Elementary eigenfunctions of LiH³⁺ at E = −2/9

An electron in ℝ³ has H = −½Δ − 3/r_A − 1/r_B in atomic units, with A and B fixed R apart. In ξ = (r_A+r_B)/R and η = (r_B−r_A)/R, some eigenfunctions are an exponential times a polynomial. At which distances does that happen for axial angular momentum 2 and energy −2/9? Which levels are these, and what bounds follow at other R?

Bounds are rounded outwards (lower ones down, upper ones up). Slacks come from the printed bounds.

Put p = (1/3)R and ψ = (x+iy)²f(ξ)g(η), with AB along z. Then 2r_Ar_B(H + 2/9) acts on fg as X + Y, where
X = −(ξ²−1)∂² − 6ξ∂ + p²(ξ²−1) − 12pξ and Y = −(1−η²)∂² + 6η∂ + p²(1−η²) − 6pη,
the last coefficients being R times the charges' sum 4 and difference 2. A solution needs Xf = αf and Yg = −αg. With s = ξ − 1, X acts as follows on the powers of s that multiply e^(−ps):
1 → −6p − 6ps,
s → −6 + (−2p − 6)s − 4ps²,
s² → −16s + (2p − 14)s² − 2ps³,
s³ → −30s² + (6p − 24)s³.
So it keeps polynomials of degree 3. In w = −η − 1, −Y has the same form, and keeps those of degree 0:
1 → 0.

The constant forces α = 0. The leading minors of minus the 4×4 tridiagonal matrix are
6p,
12p²,
−24p³ − 216p²,
144p⁴ − 5184p².
The last vanishes, for p ≠ 0, exactly when p − 6 = 0 or p + 6 = 0. That has one positive root. The zeros of f on ξ > 1 and of g on |η| < 1 then say which level it is, by Sturm's theorem, and it is named after its united-atom limit.

p ≈ 6.000, R₀ in [17.999, 18.001], α = 0: f ≈ (ξ+0.81)(ξ−1.20)(ξ−1.60)e^(−pξ) has 2 nodes and g ≈ e^(pη) has no node, so this is 5dδ.

By the virial theorem the product RE falls along a level as R grows. So (−2/9)R₀/R is a lower bound at every R < R₀, and an upper bound at every R > R₀. Here it is beside enclosures from long Laguerre and Legendre series with proved tails, the slack being its distance from their nearer end:
level | R | bound | enclosure | slack/(−E)
5dδ | 17 | E ≥ −0.2354 | [−0.2241, −0.2240] | 5.0%
5dδ | 19 | E ≤ −0.2105 | [−0.2206, −0.2205] | 4.5%